Density-matrix bounds for bromoacetylene (HCCBr) as C2–C1–H bends, (4e, 4o)

The model geometry is linear, with these bond lengths in Å: C1–C2 1.21; C2–Br 1.78; C1–H 1.07. From there the angle C2–C1–H is set to θ = 90°, 105°, 120°, 135°, 150°, 165° and 180°, the two arms turning rigidly. At each point H is the Coulomb Hamiltonian of 4 electrons in the 4 natural orbitals of a ¹A′ CASSCF/cc-pVDZ solution, with 22 inner orbitals (17 a′, 5 a″) kept full. This finite model is defined by its integrals in double precision, and its lower bounds say nothing about the continuum.

Orbitals at 165° (Cs labels; main atomic weights):
1 (a″): π(C1–C2); C1 2p 50%, C2 2p 50%
2 (a′): in-plane π(C1–C2); C1 2p 49%, C2 2p 48%
3 (a′): in-plane π*(C1–C2); C2 2p 48%, C1 2p 47%
4 (a″): π*(C1–C2); C1 2p 50%, C2 2p 48%

E(θ) is H's lowest singlet eigenvalue, in millihartree (mEh) from −2648.613 hartree. The correlation energy will mean its depth below the restricted Hartree–Fock solution of H that is reached from Φ, the closed-shell determinant of these orbitals with most weight in that state. How do the lower bounds hold up along this path, and do MP2 or coupled cluster fall below them?

Energy bounds are rounded outwards (lower ones down, upper ones up), and MP2, CCSD and CCSD(T) energies towards E. The bounds' gaps, and the percentages that follow, come from the printed numbers.

⟨H⟩ is linear in the one- and two-electron density matrices (the moments), so its minimum under conditions that every state obeys is a lower bound, here certified in interval arithmetic. The minimizing moments are called the optimum. With annihilators a, occupations n = a†a and their total N, ⟨B†B⟩ ≥ 0 for any linear combination B of monomials aa (D), a†a† (Q) or a†a (G). For aaa (T1) or a†aa (T2), the three-electron terms cancel in ⟨B†B + BB†⟩ ≥ 0. The moments are spin-invariant, and obey the sum rules ⟨X(N − 4)⟩ = ⟨XS_z⟩ = 0 for X = 1 or a†a.

Full CI gives the trial state Ψ (¹A′), which is numerically exact, so the gaps below are the lower bounds' own slack.
θ | natural occupations | weight of Φ | correlation energy | E ≤
90° | 1.94 1.92 0.08 0.06 | 0.93 | 69.9 | −2.068
105° | 1.94 1.91 0.09 0.06 | 0.93 | 76.0 | −24.853
120° | 1.94 1.91 0.09 0.06 | 0.93 | 77.8 | −43.856
135° | 1.94 1.92 0.08 0.06 | 0.93 | 76.6 | −57.838
150° | 1.94 1.93 0.07 0.06 | 0.93 | 74.2 | −67.018
165° | 1.94 1.94 0.06 0.06 | 0.94 | 71.7 | −71.947
180° | 1.94 1.94 0.06 0.06 | 0.94 | 70.5 | −73.385

Lower bounds, with each gap as a share of the correlation energy:
θ | DQ | DQG | DQG+T1 | DQG+T1+T2
90° | −187.2 (265%) | −5.29 (4.6%) | −3.416 (1.9%) | −2.485 (0.60%)
105° | −222.9 (261%) | −28.20 (4.4%) | −26.378 (2.0%) | −25.376 (0.69%)
120° | −246 (260%) | −46.94 (4.0%) | −45.469 (2.1%) | −44.464 (0.78%)
135° | −257.3 (260%) | −60.60 (3.6%) | −59.473 (2.1%) | −58.497 (0.86%)
150° | −262.2 (263%) | −69.52 (3.4%) | −68.637 (2.2%) | −67.689 (0.90%)
165° | −263.3 (267%) | −74.26 (3.2%) | −73.553 (2.2%) | −72.607 (0.92%)
180° | −263.8 (270%) | −75.62 (3.2%) | −75.006 (2.3%) | −74.038 (0.93%)
mean seconds | 0.01 | 0.02 | 0.02 | 0.04

Next is the DQG optimum, uncertified. An eigenvalue is the least value of a condition's mean square over B with coefficients of norm 1 (– if above −10⁻⁵).
θ | DQG gap | largest difference from Ψ's occupations | T1 eigenvalue | T2 eigenvalue | gap closed by T1
90° | 3.222 | 0.0084 | −0.010 | −0.015 | 58%
105° | 3.347 | 0.0087 | −0.0099 | −0.014 | 54%
120° | 3.084 | 0.0080 | −0.0071 | −0.011 | 48%
135° | 2.762 | 0.0070 | −0.0040 | −0.0066 | 41%
150° | 2.502 | 0.0061 | −0.0021 | −0.0038 | 35%
165° | 2.313 | 0.0053 | −0.0014 | −0.0026 | 31%
180° | 2.235 | 0.0050 | −0.0012 | −0.0022 | 27%

At 90°, Ψ has the leading weights |2200⟩ 0.934, |2020⟩ 0.024, |1111⟩ 0.022 (digits are occupations of that point's natural orbitals, in order). The DQG optimum violates T1, for example on orbitals 1 [π(C1–C2)], 2 [in-plane π(C1–C2)], 3 [in-plane π*(C1–C2)] and 4 [π*(C1–C2)]. Take B₁ = a₃↓a₂↑a₁↑ and B₂ = a₄↑a₁↓a₁↑ (braces are anticommutators).
rounded mean of | Ψ | DQG
{B₁†, B₁} = n₁↑n₂↑n₃↓ + (1−n₁↑)(1−n₂↑)(1−n₃↓) = 1 − n₁↑ − n₂↑ − n₃↓ + n₁↑n₂↑ + n₁↑n₃↓ + n₂↑n₃↓ | 0.005 | 0.004
{B₂†, B₂} = n₁↑n₁↓n₄↑ + (1−n₁↑)(1−n₁↓)(1−n₄↑) | 0.002 | −0.002
{B₁†, B₂} = [n₁↑ + (1−n₁↑)]a†₂↑a†₃↓a₄↑a₁↓ = a†₂↑a†₃↓a₄↑a₁↓ | 0.003 | 0.006
The last column's −0.002 for B₂ is already impossible, and the cross term makes it worse. For B = B₁ − B₂, ⟨B†B + BB†⟩ = 0.004 − 0.002 − 2×0.006 = −0.010, against 0.001 in Ψ. Alone, this 2×2 block gives E ≥ −4.83, closing 14% of the gap.

At 105°, where the DQG gap is largest in mEh, Ψ has the leading weights |2200⟩ 0.926, |2020⟩ 0.030, |1111⟩ 0.024. The DQG optimum violates T1, for example on orbitals 1 [π(C1–C2)], 2 [in-plane π(C1–C2)], 3 [in-plane π*(C1–C2)] and 4 [π*(C1–C2)]. Take B₁ = a₃↓a₂↑a₁↑ and B₂ = a₄↑a₁↓a₁↑.
rounded mean of | Ψ | DQG
{B₁†, B₁} = n₁↑n₂↑n₃↓ + (1−n₁↑)(1−n₂↑)(1−n₃↓) = 1 − n₁↑ − n₂↑ − n₃↓ + n₁↑n₂↑ + n₁↑n₃↓ + n₂↑n₃↓ | 0.005 | 0.004
{B₂†, B₂} = n₁↑n₁↓n₄↑ + (1−n₁↑)(1−n₁↓)(1−n₄↑) | 0.002 | −0.002
{B₁†, B₂} = [n₁↑ + (1−n₁↑)]a†₂↑a†₃↓a₄↑a₁↓ = a†₂↑a†₃↓a₄↑a₁↓ | 0.003 | 0.006
The last column's −0.002 for B₂ is already impossible, and the cross term makes it worse. For B = B₁ − B₂, ⟨B†B + BB†⟩ = 0.004 − 0.002 − 2×0.006 = −0.010, against 0.001 in Ψ. Alone, this 2×2 block gives E ≥ −27.80, closing 12% of the gap.

At 165°, Ψ has the leading weights |2200⟩ 0.939, |1111⟩ 0.022, |2020⟩ 0.019. The DQG optimum violates T1, for example on orbitals 1 [π(C1–C2)], 2 [in-plane π(C1–C2)], 3 [in-plane π*(C1–C2)] and 4 [π*(C1–C2)]. Take B₁ = a₄↑a₂↓a₂↑ and B₂ = a₃↓a₂↑a₁↑.
rounded mean of | Ψ | DQG
{B₁†, B₁} = n₂↑n₂↓n₄↑ + (1−n₂↑)(1−n₂↓)(1−n₄↑) = 1 − n₂↑ − n₂↓ − n₄↑ + n₂↑n₂↓ + n₂↑n₄↑ + n₂↓n₄↑ | 0.0361 | 0.0406
{B₂†, B₂} = n₁↑n₂↑n₃↓ + (1−n₁↑)(1−n₂↑)(1−n₃↓) | 0.0060 | 0.0055
{B₁†, B₂} = −[n₂↑ + (1−n₂↑)]a†₂↓a†₄↑a₃↓a₁↑ = −a†₂↓a†₄↑a₃↓a₁↑ | −0.0147 | −0.0162
In the last column the cross term's size exceeds the Cauchy–Schwarz limit √(0.0406×0.0055) = 0.0149. For B = B₁ + 3B₂, ⟨B†B + BB†⟩ = 0.0406 + 9×0.0055 − 6×0.0162 = −0.0071, against 0.0019 in Ψ. Alone, this 2×2 block gives E ≥ −73.907, closing 15% of the gap.

MP2, CCSD (iterated from the CISD amplitudes) and CCSD(T) are floating-point values for the same H, on the restricted Hartree–Fock solution that Φ relaxes to.
θ | HOMO–LUMO gap (hartree) | MP2 | CCSD | CCSD(T)
90° | 0.66 | 15.4 | −0.69 | −1.36
105° | 0.64 | −7.1 | −23.50 | −24.03
120° | 0.64 | −27.3 | −42.74 | −42.99
135° | 0.66 | −42.7 | −56.92 | −57.00
150° | 0.69 | −53.1 | −66.22 | −66.23
165° | 0.72 | −59.1 | −71.21 | −71.21
180° | 0.73 | −61.1 | −72.66 | −72.66
All the values shown lie above the upper bounds, and so above E.

One point's lower bound and another's upper bound enclose E(90°) − E(180°), which the trial energies put at 71.317.
conditions | at least | at most | width over that
DQG | −5.29 − (−73.385) = 68.095 | −2.068 − (−75.62) = 73.552 | 7.7%
DQG+T1 | −3.416 − (−73.385) = 69.969 | −2.068 − (−75.006) = 72.938 | 4.2%
DQG+T1+T2 | −2.485 − (−73.385) = 70.9 | −2.068 − (−74.038) = 71.97 | 1.5%
DQG+T1+T2 proves that 180° is the lowest of these points in this orbital space, whereas DQG+T1 cannot rule out 165°.